Two-sided bounds on the π ionization energies of fluorene

Fluorene, C₁₃H₁₀, has the SMILES c1ccc2c(c1)Cc1ccccc1-2, whose order numbers its heavy atoms. Its heavy atoms are held planar, with these (x, y, z) in Å and their images under x → −x and y → −y: C1 (0, −3.46, 0.08), C2 (0, −3.02, −1.24), C3 (0, −1.65, −1.54), C4 (0, −0.73, −0.48), C5 (0, −1.18, 0.85), C6 (0, −2.55, 1.14), C7 (0, 0, 1.80), H on C7 (0.88, 0, 2.46). The other hydrogens lie on the outer bisectors, with C–H = 1.09 Å. π means odd in x. Ĥ is the Coulomb Hamiltonian of 8 of its 14 valence π electrons (80 electrons in all are frozen) in 8 orbitals: π₄² π₅² π₆² π₇² of Hartree–Fock (RHF) in 6-31G, and the lowest 4 of the 7 virtual π combinations closest to the STO-3G space. Its rounded integrals define a finite-basis problem, not the continuum one. Energies are in eV, with totals counted from E(RHF) = −497.954 Eh. The Fock levels are π₄ −10.28 (18% each on C1 and C10), π₅ −9.06, π₆ −8.78, π₇ −7.74 (16% each on C1 and C10), π₈ 4.89 (15% each on C1 and C10), π₉ 6.13, π₁₀ 6.42 (14% each on C5 and C8) and π₁₁ 7.91 (18% each on C1 and C10). Percentages are uncertified weights of orbitals on atoms and, below, of vectors in excitations i → a of the RHF determinant (only the largest are listed).

ψ is the lowest of 900 ¹A₁ states (in C₂v). Bound the vertical ionization energies I₁ ≤ I₂ ≤ …, counted within each symmetry, to ²A₂ and ²B₁ states of C₁₃H₁₀⁺ in the same orbitals, with trial spaces of up to n + 1 holes and n particles (1h, 2h1p, …) and sharp floors under higher levels. Bounds are rounded outwards. Widths are taken from the printed bounds; other table entries, intermediate steps and diagnostics use unrounded values.

As exceptions, the intervals for I + ε and comparisons between bounds come from the printed numbers. In the tables, the Ritz value θ₁ is an upper bound, and so is rounded up.

A converged Temple bound fixes ψ's energy at −1.8931. Counted from there, Ritz values θ_j are upper bounds on I_j. Let W be the Gram matrix of their residuals, with W₁₁ = σ₁². Let β_m be level m + 1, rounded down after an untimed diagonalization and proved by a Cholesky factorization, so that I_(m+1) ≥ β_m. If θ_m < β_m, the eigenvalues of the m×m matrix θ_j δ_jk − W_jk/√((β_m − θ_j)(β_m − θ_k)) are lower bounds on I₁ to I_m (Lehmann; Temple for m = 1).

²A₂ has 1176 states, beginning with 91% π₇ hole, 91% π₅ hole, 48% π₆ π₇ → π₈ and 36% π₆ π₇ → π₉, and β₁ = 9.29, β₂ = 14.92 and β₃ = 15.27. The bare π₇ hole has θ = 7.739 + 1.893, and 11% of its variance is from 2h1p terms; its largest part is 14% π₅ π₆ π₇ → π₉ π₁₀. At 3h2p, θ₁ = 8.086, θ₂ = 9.383, W₁₁ = 3.076, W₂₂ = 3.012 and |W₁₂| = 0.004899. Temple gives I₁ ≥ 8.086 − 3.076/(9.29 − 8.086) ≈ 5.53. For m = 2 the diagonal is 8.086 − 3.076/6.834 = 7.64 and 9.383 − 3.012/5.537 = 8.84, and the coupling 0.004899/√(6.834×5.537) = 0.000796, so I₁ ≥ 7.63 and I₂ ≥ 8.83.
space | size | ms | θ₁ | σ₁ | I₁ ≥ (m = 1) | I₁ ≥ (m = 2) | I₁ ≥ (m = 3) | I₂ without β₁
1h | 2 | 2 | 9.64 | 5.66 | – | 2.96 | – | [3.58, 10.96]
2h1p | 34 | 3 | 9.33 | 5.18 | – | 4.16 | – | [4.53, 10.68]
3h2p | 206 | 6 | 8.09 | 1.75 | 5.53 | 7.63 | – | [8.83, 9.39]
4h3p | 588 | 27 | 8.06 | 1.43 | 6.40 | 7.75 | 7.76 | [8.97, 9.36]
5h4p | 970 | 100 | 8.001 | 0.272 | 7.943 | 7.989 | 7.990 | [9.287, 9.298]
6h5p | 1142 | 150 | 7.9998 | 0.188 | 7.9723 | 7.9945 | 7.9948 | [9.2905, 9.2975]
At 3h2p, m = 2 is 5.6 times as tight as Temple.

²B₁ has 1176 states, beginning with 91% π₆ hole, 89% π₄ hole, 58% π₇² → π₈ and 40% π₅ π₇ → π₈, and β₁ = 10.42, β₂ = 13.99 and β₃ = 15.10. The bare π₆ hole has θ = 8.776 + 1.893, and 8.2% of its variance is from 2h1p terms; its largest part is 12% π₄ π₆ π₇ → π₈ π₁₁. At 3h2p, Temple gives I₁ ≥ 9.108 − 1.730²/(10.42 − 9.108) ≈ 6.82.
space | size | ms | θ₁ | σ₁ | I₁ ≥ (m = 1) | I₁ ≥ (m = 2) | I₁ ≥ (m = 3) | I₂ without β₁
1h | 2 | 3 | 10.67 | 5.64 | – | −5.44 | – | [1.10, 12.18]
2h1p | 34 | 4 | 10.41 | 5.28 | −1580 | −1.38 | – | [2.64, 11.87]
3h2p | 206 | 6 | 9.11 | 1.73 | 6.82 | 8.49 | −109 | [9.55, 10.54]
4h3p | 588 | 26 | 9.09 | 1.48 | 7.43 | 8.63 | 8.71 | [9.96, 10.50]
5h4p | 970 | 100 | 9.026 | 0.248 | 8.980 | 9.012 | 9.014 | [10.411, 10.432]
6h5p | 1142 | 160 | 9.0247 | 0.201 | 8.9957 | 9.0165 | 9.0179 | [10.419, 10.431]
At 4h3p, m = 3 is 4.4 times as tight as Temple. At 3h2p, m = 3 is 52 times looser than Temple.

The best bounds, including those from β, compare with Koopmans' theorem (ε is the Fock level, as rounded) as follows, for the distinct tabulated levels enclosed to within 2 eV:
state | largest part | I | width/I | Koopmans' −ε | I + ε
1 ²A₂ | 91% π₇ hole | [7.9948, 7.9998] | 0.063% | 7.74 | [0.2548, 0.2598]
1 ²B₁ | 91% π₆ hole | [9.0179, 9.0247] | 0.075% | 8.78 | [0.2379, 0.2447]
2 ²A₂ | 91% π₅ hole | [9.2905, 9.2975] | 0.075% | 9.06 | [0.2305, 0.2375]
2 ²B₁ | 89% π₄ hole | [10.42, 10.431] | 0.11% | 10.28 | [0.140, 0.151]